Rydberg blockade on a trivalent cage of 4 quadrilaterals, 4 pentagons and 4 hexagons, at detuning Δ = 6

Among 20 atoms, the blockaded pairs are the path 1–2–…–20, 1–5, 1–7, 2–8, 3–18, 4–12, 6–10, 9–17, 11–15, 13–19, 14–20, 16–20. No such pair may be doubly excited. In units of half the Rabi frequency, H = −Σ σˣᵢ − Δk on the allowed configurations, where k counts excited atoms and Δ = 6. Bound the lowest energy E₀.

Bounds, including those on Hψ/ψ, ⟨k⟩ and the cliques' levels, are rounded outwards (lower ones down, upper ones up). Widths come from the printed bounds.

Keeping the blockade only inside the cliques {1,5}, {2,8}, {3,18}, {4,12}, {6,7}, {9,17}, {10,11}, {13,19}, {14,15}, {16,20} enlarges the space, which can only lower the energy. Each clique is then a superatom whose drive grows as √size, with lowest level −(6 + √(36 + 4×2))/2 > −6.317, so E₀ ≥ −10×6.317 = −63.17.

Off-diagonal elements are ≤ 0, so E₀ ≥ min Hψ/ψ for any ψ > 0 (Barta). The N(k) configurations with k excitations leave at most F(k) atoms free to be excited. Take ψ = 2.5ᵏ. Then Hψ/ψ (last column) is lowest for an excited set that leaves the most free:
k | N | such a set | its free atoms | F | −k/2.5 − 6k − 2.5F ≥
0 | 1 | {} | {1…20} | 20 | −50
1 | 20 | {1} | {3,4,6,8…20} | 16 | −46.4
2 | 160 | {1,6} | {3,4,8,9,11…20} | 14 | −47.8
3 | 660 | {1,6,8} | {3,4,11…20} | 12 | −49.2
4 | 1514 | {1,3,6,8} | {11…17,19,20} | 9 | −48.1
5 | 1952 | {1,3,6,8,17} | {11…15,19,20} | 7 | −49.5
6 | 1372 | {1,3,6,8,11,17} | {13,14,19,20} | 4 | −48.4
7 | 488 | {1,3,6,8,11,14,19} | {16,17} | 2 | −49.8
8 | 70 | {1,3,6,8,11,13,17,20} | {} | 0 | −51.2
So this ψ gives E₀ ≥ −51.20. From above, ψ = 5.2ᵏ weights the rows by N×27.04ᵏ, mostly k = 6 (2.1%), k = 7 (20.0%) and k = 8 (77.8%). The unrounded weights give ⟨k⟩ ≥ 7.754, so E₀ ≤ −(6 + 2/5.2)⟨k⟩ ≤ −49.50.

Now let ψ be any function of k. Barta gives E₀ ≥ −50.55 if every ratio r(k) = ψ(k+1)/ψ(k) has F(k)r(k) ≤ 50.55 − 6k − k/r(k−1). Rounding each down:
  r(0) = 50.55/20 → 2.5275
  r(1) = (50.55 − 6 − 1/2.5275)/16 → 2.7596
  r(2) = (50.55 − 12 − 2/2.7596)/14 → 2.7018
  r(3) = (50.55 − 18 − 3/2.7018)/12 → 2.6199
  r(4) = (50.55 − 24 − 4/2.6199)/9 → 2.7803
  r(5) = (50.55 − 30 − 5/2.7803)/7 → 2.6788
  r(6) = (50.55 − 36 − 6/2.6788)/4 → 3.0775
  r(7) = (50.55 − 42 − 7/3.0775)/2 → 3.1377
and finally 50.55 − 48 − 8/3.1377 ≈ 0.00036 ≥ 0. This is a tridiagonal eigenproblem with squared off-diagonals (k+1)F(k) = 20, 32, 42, 48, 45, 42, 28, 16. Rayleigh's upper bound replaces F(k) by its mean (k+1)N(k+1)/N(k), giving 20, 2²×160/20 ≈ 32.0, 3²×660/160 ≈ 37.1, 4²×1514/660 ≈ 36.7, 5²×1952/1514 ≈ 32.2, 6²×1372/1952 ≈ 25.3, 7²×488/1372 ≈ 17.4, 8²×70/488 ≈ 9.18.

Barta's and Rayleigh's bounds, each optimized separately, with parameters counted after symmetry and widths relative to the 1.8681 that driving provably gains below −48:
  ψ(k), from the two tridiagonal eigenvalues (8 parameters): [−50.5498, −49.5115], 56%
  a factor per excited atom (3 parameters): [−51.1294, −49.5140], 86%
  × a function of k (10 parameters): [−50.5498, −49.5169], 55%
  × a factor per free atom (13 parameters, 0.2 s): [−50.0163, −49.8131], 11%
  × second-neighbour pair factors (20 parameters, 0.2 s): [−49.9792, −49.8301], 8.0%
  eigenvector (all 6237 configurations): [−49.8682, −49.8681]

Eigenvectors also give E₀ ≥ −47.9439 at Δ = 5.75 and −51.7981 at 6.25. By concavity in Δ, the ground state's ⟨k⟩ lies between 4(49.8681 − 47.9439) = 7.6968 and 4(51.7981 − 49.8681) = 7.72. So a measurement finds one of the 70 maximum independent sets with probability ≥ ⟨k⟩ − 7 ≥ 0.6968 (numerically 0.74).